Casimir bounds for Cr₆ as a singly bridged pair of triangles

All 6 sites are Cr³⁺ (s = 3/2). H = Σ J Sᵢ·Sⱼ over 7 bonds (model values, cm⁻¹):
J = 20 on 1–3, 2–3, 4–5, 4–6
J = 16 on 1–2, 3–4, 5–6
Bound E₀, the lowest of its 4096 energies, by splitting H into solvable pieces.

Bounds are rounded outwards (lower ones down, upper ones up). Gaps, the slack and its shares come from the printed numbers.

If H is a sum of pieces, E₀ is at least the sum of their lowest eigenvalues. S(A) sums the spins on the sites A, so S(A)² = Σ s(s+1) + 2Σ Sᵢ·Sⱼ. Two such spins of sizes a and b, coupled to c (written a ⊗ b → c), have S(A)·S(B) = [c(c+1) − a(a+1) − b(b+1)]/2. Images are under the 8 symmetries generated by (5 6), (1 2) and (1 5)(2 6)(3 4).

Minimizing each bond, E₀ ≥ −3×16×(3/2)×(3/2 + 1) − 4×20×(3/2)×(3/2 + 1) = −480. That would need S₃·S(1,2,4) = −3×3.75 = −11.25, below its minimum −8.25.

A star is a site with some of its neighbours. A linear program shares the couplings among stars:
  8 S₃·S(1,2,4) ≥ −8×(3/2)×(9/2 + 1) = −66; likewise S₄·S(3,5,6)
  8 S₁·S(2,3) ≥ −8×(3/2)×(3 + 1) = −48; likewise S₂·S(1,3), S₅·S(4,6) and S₆·S(4,5)
  4 S₃·S(1,2) ≥ −4×(3/2)×(3 + 1) = −24; likewise S₄·S(5,6)
Pairs in several pieces get their full J: 2×8 = 16 on 1–2, 3–4; 2×8 + 4 = 20 on 1–3 (and pairs equivalent by symmetry). So E₀ ≥ −2×66 − 4×48 − 2×24 = −372. No weights do better: ⟨Sᵢ·Sⱼ⟩ = −3 on 1–2, 1–3, 2–3, 4–5, 4–6, 5–6; −2.25 on 3–4 obeys all such inequalities at this energy. But it makes S(1,2,3)² = 11.25 + 2×(−3×3) = −6.75, below its minimum 0.75.

Adding triangles:
  8 S(1,2,3)² ≥ 8×(1/2)×(3/2) = 6; likewise S(4,5,6)²
  4 S₃·S(1,4) ≥ −4×(3/2)×(3 + 1) = −24; likewise S₃·S(2,4), S₄·S(3,5) and S₄·S(3,6)
Pairs in several pieces get their full J: 16 + 4 = 20 on 1–3; 4×4 = 16 on 3–4 (and pairs equivalent by symmetry). Subtract the squares' s(s+1) terms, 48×3.75 = 180. So E₀ ≥ 2×6 − 4×24 − 180 = −264.

S(A)², S(B)² and S(A)·S(B) commute, so mixed pieces are solvable too, bonded or not:
  8 S₃·S(1,2,4) + (4/3) S(1,2,4)² is least at 3/2 ⊗ 9/2 → 3: 8×(−33/4) + (4/3)×(99/4) = −33 [2 images]
  6 S(1,2,3)² ≥ 6×(1/2)×(3/2) = 9/2; likewise S(4,5,6)²
  −(8/3) S₃·S(5,6) + (2/3) S(5,6)² is least at 3/2 ⊗ 3 → 9/2: −(8/3)×(9/2) + (2/3)×12 = −4 [2 images]
Pairs in several pieces get their full J: 12 + 8/3 + 4/3 = 16 on 1–2; 12 + 8 = 20 on 1–3; 8/3 − 8/3 = 0 on 1–4; 2×8 = 16 on 3–4 (and pairs equivalent by symmetry). Subtract the squares' s(s+1) terms, (140/3)×(15/4) = 175. So E₀ ≥ −2×33 + 2×9/2 − 2×4 − 175 = −240.

Any state's mean energy bounds E₀ from above. A collinear state with 3, 5, 6 down frustrates 1–2, 5–6 and gives −4×45 − 36 + 2×36 = −144. In a coupled state Sᵢ acts as gᵢS(A) (projection theorem), with g = 1 at first. Joining A to B adds the energy K times the product S(A)·S(B), where K = Σ J gᵢgⱼ over the bonds between them:
  S₁ with S₂, 3/2 ⊗ 3/2 → 2: product (6 − 3.75 − 3.75)/2 = −0.75, K = 16, energy −12; g scales by 1/2 and 1/2.
  S(1,2) with S₄, 2 ⊗ 3/2 → 7/2: product (15.75 − 6 − 3.75)/2 = 3, K = 0, energy 0; g scales by (6 + 3)/15.75 = 4/7 and 3/7.
  S(1,2,4) with S₃, 7/2 ⊗ 3/2 → 2: product (6 − 15.75 − 3.75)/2 = −6.75, K = 2×20×(2/7) + 16×(3/7) = 128/7, energy −864/7; g scales by (15.75 − 6.75)/6 = 3/2 and −1/2.
  S₅ with S₆, 3/2 ⊗ 3/2 → 2: product (6 − 3.75 − 3.75)/2 = −0.75, K = 16, energy −12; g scales by 1/2 and 1/2.
  S(1,2,3,4) with S(5,6), 2 ⊗ 2 → 0: product (0 − 6 − 6)/2 = −6, K = 2×20×(1/2)×(9/14) = 90/7, energy −540/7.
So E₀ ≤ −2×12 − 864/7 − 540/7 = −1572/7, with S = 0.

method | certified E₀ | relative gap to −230.48
7 bonds | ≥ −480.00 | 108%
+ 12 stars | ≥ −372.00 | 61%
+ 2 triangles | ≥ −264.00 | 15%
6 pieces as above | ≥ −240.00 | 4.1%
SDP, ⟨O†O⟩ ≥ 0 for O linear in the spins (5 moments, <0.1 s) | ≥ −273.76 | 19%
SDP, O quadratic (33 moments, <0.1 s) | ≥ −234.31 | 1.7%
collinear | ≤ −144.00 | 38%
coupled | ≤ −224.57 | 2.6%
diagonalization (blocks ≤ 120, <0.1 s) | −230.49 to −230.48 | 0

Uncertified ⟨Sᵢ·Sⱼ⟩, averaged over images, in the ground state (coupled state in brackets): −0.75 (−0.75) on 1–2, −2.13 (−1.93) on 1–3, −2.27 (−2.89) on 3–4. The last split's slack, −230.48 + 240 = 9.52, divides among its pieces by how far their means in that state (from unrounded correlations) exceed their minima:
piece | mean | minimum | share with images
6 S(1,2,3)² | 7.46 | 4.5 | 62%
8 S₃·S(1,2,4) + (4/3) S(1,2,4)² | −31.8 | −33 | 25%
−(8/3) S₃·S(5,6) + (2/3) S(5,6)² | −3.40 | −4 | 13%

Diagonalization finds S = 0 for the ground state. It puts other total spins, led by 1, above −224.33, so at least 6.15 cm⁻¹ higher.